7 repelling beads joined by 11 springs

Classical beads a to g move in three dimensions. Each of the springs ab, ae, bc, bd, be, bf, cd, cf, de, df, dg has the energy r²/2, and each of the 21 pairs of beads adds 1/r, r being their distance. Springs can cross. Enclose the lowest energy E₀.

Bounds are rounded outwards (lower ones down, upper ones up), the best c down, and energies in other dimensions up. Gaps come from the printed bounds.

For any w > 0, 1/r ≥ m(w) − wr²/2 with m = (3/2)w^(1/3), and equality at w = 1/r³. Giving each pair a weight w leaves Σ m(w) plus a quadratic form in the positions, with the matrix Ω = L − L(w), where L is the springs' graph Laplacian and L(w) that of the weights. So Ω ⪰ 0 proves E₀ ≥ Σ m(w).

Equal weights. The degrees are 2, 5, 3, 5, 3, 3, 1, and det(λ − L) = λ(λ − 4)(λ⁵ − 18λ⁴ + 118λ³ − 342λ² + 426λ − 182). Its lowest nonzero root, 0.9177, must cover the eigenvalue 7w of L(w), so w = 0.1311 and E₀ ≥ 16.00.

Paths. There are 11, 9, 1 pairs at graph distances D = 1, 2, 3. Try w = c/D³. By Cauchy–Schwarz a pair's r² is at most D times the sum of r² along a shortest path, so it loads each spring there by c/D², shared equally among such paths. The loads, divided by c, are
dg: 1 + 4/4 + 1/9 = 2.1111
ab de: 1 + (5/2)/4 + (1/2)/9 = 1.6806
bd: 1 + (3/2)/4 + (1/2)/9 = 1.4306
bc bf cd df: 1 + (3/2)/4 = 1.375
be: 1 + 1/4 = 1.25
ae: 1 + (1/2)/4 + (1/2)/9 = 1.1806
cf: 1
Loads up to 1 keep Ω ⪰ 0, so c ≈ 0.4737. The unrounded c gives m ≈ 1.1693, 0.5846, 0.3898 and E₀ ≥ 18.51. Testing Ω directly allows c = 0.5927, for 19.94.

Free weights. E is convex in the Gram matrix of the beads, so its minimum in 6 dimensions is easy to find, and its unrounded distances give the best w, here rounded down.
pairs | D | r | w | m
ab | 1 | 1.228 | 0.539 | 1.22073
ae | 1 | 1.054 | 0.854 | 1.42313
bc bf | 1 | 1.116 | 0.719 | 1.34380
bd | 1 | 1.080 | 0.794 | 1.38899
be | 1 | 1.022 | 0.936 | 1.46729
cd df | 1 | 1.132 | 0.689 | 1.32484
cf | 1 | 0.958 | 1.13 | 1.56237
de | 1 | 1.278 | 0.479 | 1.17364
dg | 1 | 1.347 | 0.409 | 1.11344
ac af | 2 | 2.281 | 0.0842 | 0.65745
ad | 2 | 2.091 | 0.109 | 0.71653
bg | 2 | 2.419 | 0.0706 | 0.61995
ce ef | 2 | 1.926 | 0.139 | 0.77702
cg fg | 2 | 2.222 | 0.0911 | 0.67494
eg | 2 | 2.280 | 0.0844 | 0.65797
ag | 3 | 3.279 | 0.0283 | 0.45711
Ω has the diagonal 0.301, 1.222, 0.148, 1.831, 0.369, 0.148, 0.226, and exact elimination finds only the positive pivots 0.301, 0.517, 0.08, 0.219, 0.004, 0.001. So E₀ ≥ 21.357. Weights of 14 digits (<0.01 s) give 21.370061, and with the best of 150 descents in 3D,
21.370061 ≤ E₀ ≤ 21.370062.

Relative to the upper bound, the gap is 25% with equal weights, 13% with paths, 6.7% with the best c and under 0.0001% with free weights. The relaxed optimum spans 3 dimensions (numerically), with Σx² = 6.33, 2.95, 0.459 along its principal axes. The best energies found in 1D (26.1339) and in 2D (21.5984) obey the same bound.